Order of two Bloch levels at M in a hexagonal lattice with space group P6/m

A particle in the infinite continuum has H = −∇² + V, with

V = −1.5 C₁ − 0.6 C₂
C₁ = [cos x + cos y + cos(x − y)] cos z
C₂ = cos(3x − 2y) + cos(2x + y) + cos(x − 3y)

The coordinates are the phases bᵢ·r of the cell's reciprocal basis, so ∇² = ∂x² + ∂x∂y + ∂y² + 1.5∂z², with energies in units of ħ²b₁²/2m. Reciprocal vectors G = (h, j, l) have integer entries, and |G|² = h² + hj + j² + 1.5l².

At Bloch vector k = (1/2, 0, 0), sector A is even under (x, y, z) → (−x, −y, −z) and (x, y, −z). Sector B is even under (x, y, −z), and odd under (−x, −y, z). Bound their lowest levels, E_A and E_B, and Δ = E_B − E_A.

Bounds are rounded outwards (lower ones down, upper ones up), and each term in a sum's upper bound is rounded up. Percentages, and bounds on Δ for this V, come from the printed numbers.

Term by term, V ≥ v = −(1.5×3 + 0.6×3) = −6.3.

Sector A has symmetrized waves of kinetic energy 0.25, 0.75, 1.75, …, of which twelve are needed.

function | kinetic energy t | mean square
f₁ = cos(x/2) | 0.25 | 1/2
f₂ = cos(x/2) cos z | 1.75 | 1/4
f₃ = cos(x/2 − y) cos z | 2.25 | 1/4
f₄ = cos(3x/2 − y) cos z | 3.25 | 1/4
f₅ = cos(x/2 + y) cos z | 3.25 | 1/4
f₆ = cos(3x/2) cos z | 3.75 | 1/4
f₇ = cos(3x/2 + y) | 4.75 | 1/2
f₈ = cos(5x/2 − 2y) | 5.25 | 1/2
f₉ = cos(3x/2 − 3y) | 6.75 | 1/2
f₁₀ = cos(x/2 − 3y) | 7.75 | 1/2
f₁₁ = cos(7x/2 − 2y) | 9.25 | 1/2
f₁₂ = cos(5x/2 + y) | 9.75 | 1/2

C₁f₁ = (1/2) f₂ + f₃ + (1/2) f₄ + (1/2) f₅ + (1/2) f₆
C₂f₁ = (1/2) f₇ + (1/2) f₈ + (1/2) f₉ + (1/2) f₁₀ + (1/2) f₁₁ + (1/2) f₁₂
Vf₁ = −0.75 f₂ − 1.5 f₃ − 0.75 f₄ − 0.75 f₅ − 0.75 f₆ − 0.3 f₇ − 0.3 f₈ − 0.3 f₉ − 0.3 f₁₀ − 0.3 f₁₁ − 0.3 f₁₂

So f₁ has energy θ = 0.25, and squared couplings (after normalization) w₂ = 0.75²/2 = 0.28125, w₃ = 1.5²/2 = 1.125, w₄ = 0.75²/2 = 0.28125, w₅ = 0.75²/2 = 0.28125, w₆ = 0.75²/2 = 0.28125, w₇ = 0.3² = 0.09, w₈ = 0.3² = 0.09, w₉ = 0.3² = 0.09, w₁₀ = 0.3² = 0.09, w₁₁ = 0.3² = 0.09 and w₁₂ = 0.3² = 0.09. W = V − v is nonnegative with mean 6.3 in f₁, so Cauchy–Schwarz gives W ≥ |Wf₁⟩⟨Wf₁|/⟨f₁, Wf₁⟩ (Aronszajn). This rank-one term lifts the lowest level of −∇² + v from −6.05 to at least E, for any E between that and the next level, −5.55, at which Σ w/(t + v − E) ≤ 6.3²/(E + 6.05) − 6.3. At E = −5.56 the left side is 0.28125/1.01 + 1.125/1.51 + 0.5625/2.51 + 0.28125/3.01 + 0.09/4.01 + 0.09/4.51 + 0.09/6.01 + 0.09/7.01 + 0.09/8.51 + 0.09/9.01 ≤ 0.279 + 0.746 + 0.225 + 0.094 + 0.023 + 0.020 + 0.015 + 0.013 + 0.011 + 0.010 = 1.436 and the right is at least 74.7, so E_A ≥ −5.56. V averages 0 in f₃, so f₁ + u f₃ has energy (0.25 − 1.5 u + 1.125 u²)/(1 + 0.5 u²), and u = 0.61 gives E_A ≤ −0.20.

Sector B starts at t = 0.25, 0.75, 1.75, …, of which eleven are needed.

function | t | mean square
g₁ = sin(x/2) | 0.25 | 1/2
g₂ = sin(x/2) cos z | 1.75 | 1/4
g₃ = sin(3x/2 − y) cos z | 3.25 | 1/4
g₄ = sin(x/2 + y) cos z | 3.25 | 1/4
g₅ = sin(3x/2) cos z | 3.75 | 1/4
g₆ = sin(3x/2 + y) | 4.75 | 1/2
g₇ = sin(5x/2 − 2y) | 5.25 | 1/2
g₈ = sin(3x/2 − 3y) | 6.75 | 1/2
g₉ = sin(x/2 − 3y) | 7.75 | 1/2
g₁₀ = sin(7x/2 − 2y) | 9.25 | 1/2
g₁₁ = sin(5x/2 + y) | 9.75 | 1/2

C₁g₁ = −(1/2) g₂ + (1/2) g₃ + (1/2) g₄ + (1/2) g₅
C₂g₁ = −(1/2) g₆ − (1/2) g₇ + (1/2) g₈ − (1/2) g₉ + (1/2) g₁₀ + (1/2) g₁₁
Vg₁ = 0.75 g₂ − 0.75 g₃ − 0.75 g₄ − 0.75 g₅ + 0.3 g₆ + 0.3 g₇ − 0.3 g₈ + 0.3 g₉ − 0.3 g₁₀ − 0.3 g₁₁

Here θ = 0.25, and w₂ = 0.75²/2 = 0.28125, w₃ = 0.75²/2 = 0.28125, w₄ = 0.75²/2 = 0.28125, w₅ = 0.75²/2 = 0.28125, w₆ = 0.3² = 0.09, w₇ = 0.3² = 0.09, w₈ = 0.3² = 0.09, w₉ = 0.3² = 0.09, w₁₀ = 0.3² = 0.09 and w₁₁ = 0.3² = 0.09. Now W has mean 6.3, and E = −5.56 lies between −6.05 and −5.55. The sum is 0.28125/1.01 + 0.5625/2.51 + 0.28125/3.01 + 0.09/4.01 + 0.09/4.51 + 0.09/6.01 + 0.09/7.01 + 0.09/8.51 + 0.09/9.01 ≤ 0.279 + 0.225 + 0.094 + 0.023 + 0.020 + 0.015 + 0.013 + 0.011 + 0.010 = 0.690, against 6.3²/0.49 − 6.3 ≥ 74.7, so E_B ≥ −5.56. V averages 0 in g₂, so g₁ + u g₂ has energy (0.25 + 0.75 u + 0.875 u²)/(1 + 0.5 u²), and u = −0.45 gives E_B ≤ 0.09.

So far −5.36 ≤ Δ ≤ 5.65, which leaves the order open. Now let P project on a sector's n functions of least kinetic energy, listed above or not. Ritz's upper bound ignores the rest. Schur's lower bound keeps the couplings to them, but lowers V to −6.3 among them. Aronszajn's lowers W = V + 6.3 ≥ 0 to WP(PWP)⁻¹PW, and also bounds the second level, which Temple's inequality needs.

sector | n | Ritz (upper) | Schur | Aronszajn | Temple | (upper − best lower)/splitting | time
A | 1 | 0.25 | −5.56 | −5.56 | no bound | 500% | 4 ms
A | 5 | −0.24 | −4.48 | −4.15 | no bound | 336% | 5 ms
A | 11 | −0.85 | −2.96 | −2.72 | no bound | 161% | 6 ms
A | 26 | −1.21 | −1.58 | −1.51 | −2.43 | 26% | 8 ms
A | 58 | −1.358 | −1.386 | −1.383 | −1.562 | 2.1% | 17 ms
A | 129 | −1.37622 | −1.37695 | −1.37691 | −1.38697 | 0.059% | 44 ms
A | 285 | −1.3768077 | −1.3768109 | −1.3768108 | −1.3768949 | 0.00027% | 0.2 s
B | 1 | 0.25 | −5.56 | −5.56 | no bound | 500% | 3 ms
B | 5 | 0.05 | −4.17 | −4.06 | no bound | 353% | 5 ms
B | 11 | −0.09 | −2.80 | −2.65 | no bound | 220% | 5 ms
B | 26 | −0.17 | −0.30 | −0.30 | −0.98 | 11% | 7 ms
B | 58 | −0.2115 | −0.2150 | −0.2149 | −0.2719 | 0.29% | 14 ms
B | 129 | −0.21356 | −0.21368 | −0.21368 | −0.21758 | 0.010% | 43 ms
B | 285 | −0.21365207 | −0.21365240 | −0.21365240 | −0.21367466 | 2.8×10⁻⁵% | 0.2 s

Hence 1.16315530 ≤ Δ ≤ 1.16315873, and A is lower. Among all the levels at this k (uncertified), E_A is band 1 and E_B is band 2.

First-order perturbation theory gives Δ = 0, missing the splitting. Second order gives 0.25 − 0.28125/1.5 − 1.125/2 − 0.5625/3 − 0.28125/3.5 − 0.09/4.5 − 0.09/5 − 0.09/6.5 − 0.09/7.5 − 0.09/9 − 0.09/9.5 ≈ −0.851 for A, which is provably too high, by about 45% of |Δ|. For B it gives 0.25 − 0.28125/1.5 − 0.5625/3 − 0.28125/3.5 − 0.09/4.5 − 0.09/5 − 0.09/6.5 − 0.09/7.5 − 0.09/9 − 0.09/9.5 ≈ −0.289, which is provably too low, by about 6.5% of |Δ|.

By Hellmann–Feynman, ⟨C⟩ is a level's slope in that term's amplitude. Every term has mean 0 in f₁ and g₁. The means in the converged states are uncertified, and the last column is proved.

term | mean in state A | in state B | Δ without the term
C₁ | 1.82 | 0.47 | [−0.000001, 0.000001]
C₂ | 0.75 | 0.22 | [0.873, 0.874]